Ground-state bootstrap of coupled anharmonic modes

On the whole of ℝ², with ħ = 1, H = ½(p_x² + p_y²) + V and
  V = −0.5x² + x⁴ + 0.5y² + 0.1y⁴ + 0.5x²y² + 0.5y³.
Bound the ground energy E₀ on both sides.

Bounds, including derived ones, are rounded outwards (lower ones down, upper ones up). Widths and growth factors come from the printed numbers, and keep two significant digits.

The ground state is invariant under x → −x. The partial derivatives of V are
  V_x = 4x³ + xy² − x
  V_y = x²y + 0.4y³ + 1.5y² + y
Stationarity, ⟨[H, O]⟩ = 0, gives
  O = xp_x: ⟨p_x²⟩ = 4⟨x⁴⟩ + ⟨x²y²⟩ − ⟨x²⟩
  O = yp_y: ⟨p_y²⟩ = ⟨x²y²⟩ + 0.4⟨y⁴⟩ + 1.5⟨y³⟩ + ⟨y²⟩
  O = p_y: ⟨x²y⟩ + 0.4⟨y³⟩ + 1.5⟨y²⟩ + ⟨y⟩ = 0
So E₀ = ⟨ε⟩, with ε = 3x⁴ + 1.5x²y² + 0.3y⁴ + 1.25y³ − x² + y².

Every state has ⟨O†O⟩ ≥ 0, and the ground state also has ⟨O†[H, O]⟩ ≥ 0, as O cannot lower its energy. For O = ∂_x + W, with a polynomial W, these are ⟨P⟩ ≥ 0 and ⟨N⟩ ≥ 0, where
  P = xV_x + W² − W_x, N = ½V_xx − 2WV_x + 0.5|∇W|², and likewise in the other variables.

From below:
  O = ∂_x + 1.2x − 0.5xy: P₁ = 4x⁴ + 1.25x²y² − 1.2x²y + 0.44x² + 0.5y − 1.2
  O = ∂_y + 0.7 + 0.4y − x²: P₂ = x⁴ + x²y² + 0.4y⁴ − 0.8x²y + 1.5y³ − 1.4x² + 1.16y² + 0.56y + 0.09
  ε − 0.5P₁ − 0.5P₂ = 0.5x⁴ + 0.375x²y² + 0.1y⁴ + x²y + 0.5y³ − 0.52x² + 0.42y² − 0.53y + 0.555
This equals 0.35 + vᵀGv, where the positive pivots of G's Gaussian elimination show that it is a sum of squares:
  v = (y², x², y, 1), G = [0.1, 0.1875, 0.25, −0.11; 0.1875, 0.5, 0.5, −0.26; 0.25, 0.5, 0.64, −0.265; −0.11, −0.26, −0.265, 0.205], pivots ≈ 0.10, 0.15, 0.0084, 0.011
Hence E₀ ≥ 0.35.

From above:
  O = ∂_x + 2.8x: N₃ = −22.4x⁴ − 5.6x²y² + 11.6x² + 0.5y² + 3.42
  O = ∂_y + 1.2y: N₄ = −2.4x²y² − 0.96y⁴ − 3.6y³ + 0.5x² − 1.8y² + 1.5y + 1.22
  −ε − 0.17N₃ − 0.32N₄ + 0.3V_y = 0.808x⁴ + 0.22x²y² + 0.0072y⁴ + 0.3x²y + 0.022y³ − 1.132x² − 0.059y² − 0.18y − 0.9718
This equals −1.4 + 0.075x²y² + vᵀGv:
  v = (y², x², y, 1), G = [0.0072, 0.0725, 0.011, −0.053; 0.0725, 0.808, 0.15, −0.566; 0.011, 0.15, 0.047, −0.09; −0.053, −0.566, −0.09, 0.4282], pivots ≈ 0.0072, 0.078, 0.010, 0.020
Hence E₀ ≤ 1.4.

Give weight 1 to x and y and weight 2 to each momentum. Both conditions, for all O up to a total weight, and stationarity, for products of two such O, form a semidefinite program in the moments. Its least and greatest ⟨H⟩ bound E₀, and its duals are checked exactly. The width between the bounds is relative to the zero-point energy, E₀ − min V ≈ 1.75.

constraints | free moments | lower | upper | width | seconds
⟨V⟩ with position moments only | 8 | −0.9171 | none | — | 0.01
weight 2, without ⟨O†[H, O]⟩ ≥ 0 | 7 | 0.44 | none | — | 0.02
weight 2 (8 operators) | 10 | 0.44 | 1.35 | 0.52 | 0.04
weight 3 (16 operators) | 20 | 0.816 | 0.95 | 0.077 | 0.08
weight 4 (30 operators) | 30 | 0.83208 | 0.845 | 0.0074 | 0.2
weight 5 (50 operators) | 48 | 0.8322383 | 0.832330 | 5.2×10⁻⁵ | 0.6
weight 6 (80 operators) | 65 | 0.83223944 | 0.83224010 | 3.8×10⁻⁷ | 2
weight 7 (120 operators) | 93 | 0.83223945 | 0.83223947 | 1.1×10⁻⁸ | 11

Trial states give E₀ ≤ 0.868 (Hartree product) and E₀ ≤ 0.83223946 (44 oscillator states a variable). The bootstrap's upper bound passes the first at weight 4.

With constraints left out at weight 5, each bound's distance from the opposite end of the best interval, [0.83223945, 0.83223946], grows by the factor in brackets:

restriction | lower | upper
momenta appear in no product | 0.815 (×15000) | 1.11 (×3100)
no product of two momenta | 0.83206 (×150) | 0.843 (×120)
⟨O†O⟩ only without momenta | 0.83181 (×370) | 0.8366 (×48)
⟨O†[H, O]⟩ ≥ 0 only to weight 4, stationarity kept | 0.83208 (×140) | 0.845 (×140)
no O of weight 5 acts on y | 0.83211 (×110) | 0.845 (×140)

The same constraints bound other means. The further columns are uncertified.

mean of | certified at weight 5 | a loose optimum at weight 2, without ⟨O†[H, O]⟩ ≥ 0 | Hartree product state
y | [−1.36018, −1.35965] | −1.21 | −1.29
x² | [0.25213, 0.25217] | 0.3167 | 0.24
y² | [2.8923, 2.8938] | 3.34 | 2.66
x²y² | [0.58295, 0.58321] | 0.64 | 0.64
x⁴ | [0.18070, 0.18074] | 0.1419 | 0.16
p_x² | [1.05375, 1.05388] | 0.89 | 1.05

The loose optimum has ⟨x⁴⟩/⟨x²⟩² = 1.41, while the true ratio is in [2.841, 2.844]. The covariance of x² and y² is in [−0.14678, −0.14602], so they are anticorrelated. The variance of y is at least 1.042, so the dipole sum rule makes its polarizability at least 4 × 1.042² ≥ 4.343.